Onsager's lower bound for I²¹⁺

I²¹⁺ (germanium-like iodine) has 32 electrons and a fixed nucleus, with H = Σᵢ(−½∇ᵢ² − 53/rᵢ) + W (continuum, nonrelativistic, atomic units), where W sums 1/rᵢⱼ over 496 pairs. Bound its lowest energy E by replacing W with a one-electron potential.

Bounds are rounded outwards (lower ones down, upper ones up). Gaps and percentages come from the printed numbers.

The Hartree–Fock determinant [Ar] 3d¹⁰ 4s² 4p² ³P gives E ≤ −6727. Its repulsion, 1776, is a spherical Hartree energy of 1930 less X = 154 for exchange and self-interaction. Dropping W leaves hydrogenic shells with 2, 8, 18 and 4 electrons, so E ≥ −53²(2/2 + 8/8 + 18/18 + 4/32) ≥ −8779.

Smear each electron into a unit cloud ∝ exp(−|x − xᵢ|²/s²). By Newton's theorem two clouds repel by at most 1/rᵢⱼ, and the 32 clouds minus any screening charge σ have positive Coulomb energy, a square that we drop. If σ is a sum of Gaussians with charges q and radii a,

W ≥ Σᵢu(rᵢ) − D,  u(r) = Σq erf(r/√(a² + s²))/r − 1/(√(2π)s),  D = ΣΣqq′/√(π(a² + a′²)).

The electrons are now independent, so E is at least the sum of the 32 lowest levels of −½∇² − 53/r + u, less D. One Gaussian, with q = 28.4, a = 0.19 and s = 0.065, makes u = 28.4 erf(r/√0.040325)/r − 1/(0.065√(2π)) and D = 28.4²/(0.19√(2π)) ≤ 1693.54. Sturm counts bound the levels from below, per electron: 1s² −1252.45, 2s² −215.06, 2p⁶ −210.51, 3s² −63.96, 3p⁶ −59.77, 3d¹⁰ −49.89, 4s² −33.67, 4p² −32.06, so E ≥ −5314.98 − 1693.54 ≥ −7009.

Mean radii run from 0.029 to 0.69, so let each electron take, at each r, the allowed s that makes u largest. Each row refits the parameters (the first four rows start from the later ones), and its gap is measured from −6727.

Gaussians in σ | total charge | allowed widths | E ≥ | gap | gap/X | seconds
1 | 28.4 | 0.065 | −7009 | 282 | 1.83 | 0.6
4 | 32.1 | 0.057 | −6965 | 238 | 1.55 | 0.5
4 | 32 | 0.036, 0.096 | −6903 | 176 | 1.14 | 0.7
4 | 31.8 | 0.03, 0.062, 0.13 | −6890 | 163 | 1.06 | 0.9
1 | 27.1 | all | −6954 | 227 | 1.47 | 0.4
2 | 30.7 | all | −6877 | 150 | 0.974 | 0.6
3 | 31.4 | all | −6872 | 145 | 0.942 | 2
4 | 31.9 | all | −6871 | 144 | 0.935 | 2

Of the first row's gap, more Gaussians alone remove 16%, free widths alone 20%, and both 49%.

With the single width 0.057, (q, a) = (1.1, 0.06), (6.1, 0.087), (17.9, 0.23), (7, 0.51) gives D ≤ 1801.69 and, per electron, the lower bounds 1s² −1233.00, 2s² −208.72, 2p⁶ −201.47, 3s² −61.63, 3p⁶ −57.52, 3d¹⁰ −48.44, 4s² −30.24, 4p² −28.62, so E ≥ −5162.76 − 1801.69 ≥ −6965.

The last row's (q, a) = (1.7, 0.028), (6.1, 0.082), (16.8, 0.23), (7.3, 0.52) gives D ≤ 1866.07 (the unrounded sum of self-energies near 41.2, 181, 490, 40.9 and cross terms near 135, 139, 26.9, 474, 95.4, 243). At a few radii, with one term for each Gaussian and the smeared electron's self-energy last, adding the terms as rounded:

r | best s | u(r) | screened charge 53 − ru
0.02 | 0.021 | 49 + 80 + 82 + 16 − 19 = 208 | 48.8
0.05 | 0.030 | 31.1 + 71.0 + 80.5 + 15.8 − 13.3 = 185.1 | 43.7
0.1 | 0.045 | 16.9 + 53.0 + 76.2 + 15.6 − 8.9 = 152.8 | 37.7
0.2 | 0.075 | 8.5 + 30.2 + 63.6 + 15.0 − 5.3 = 112.0 | 30.6
0.5 | 0.18 | 3.40 + 12.20 + 33.08 + 11.70 − 2.22 = 58.16 | 23.9
1 | 0.42 | 1.70 + 6.09 + 16.75 + 7.05 − 0.95 = 30.64 | 22.4
2 | 0.91 | 0.85 + 3.04 + 8.38 + 3.62 − 0.44 = 15.45 | 22.1

Its lowest levels, beside those of the bare nucleus:

subshell | electrons | −53²/2n² | level ≥ | running sum
1s | 2 | −1405 | −1203.36 | −2406.72
2s | 2 | −351 | −204.00 | −2814.72
2p | 6 | −351 | −194.32 | −3980.64
3s | 2 | −156 | −59.50 | −4099.64
3p | 6 | −156 | −55.28 | −4431.32
3d | 10 | −156 | −47.28 | −4904.12
4s | 2 | −87.8 | −25.85 | −4955.82
4p | 2 | −87.8 | −24.17 | −5004.16

So E ≥ −5004.16 − 1866.07 ≥ −6871, and the gap of 144 is 2.1% of the upper bound's size and 8.1% of the repulsion. Deleting each Gaussian in turn, without refitting, costs 40, 215, 545 and 42.

Evaluating each step in the determinant splits the gap (uncertified):

source | first row | last row
smearing | 138.5 | 63.1
square: clouds about their spherical mean | 97.7 | 78.2
square: that mean minus σ | 37.0 | 0.3
the rest: orbital relaxation, mesh and rounding | 8.8 | 2.4

The hole energy, u minus the potential of σ, stands in for exchange. Per electron:

orbital | ⟨r⟩ | s there | exchange | hole energy | ratio
1s | 0.029 | 0.023 | −18.3 | −27.7 | 1.5
2s | 0.12 | 0.051 | −7.19 | −12.6 | 1.8
2p | 0.10 | 0.045 | −7.08 | −14.0 | 2.0
3s | 0.32 | 0.11 | −3.38 | −6.05 | 1.8
3p | 0.31 | 0.11 | −3.22 | −6.31 | 2.0
3d | 0.28 | 0.099 | −2.98 | −6.56 | 2.2
4s | 0.68 | 0.26 | −1.11 | −2.69 | 2.4
4p | 0.69 | 0.27 | −1.14 | −2.69 | 2.4

Summed over the determinant's electrons, hole energies overshoot exchange by 19, 52, 60 and 6.3 in shells n = 1, 2, 3 and 4. The gap is 6.2 times the 4p orbital's binding energy, 23.3, far too coarse for ionization energies.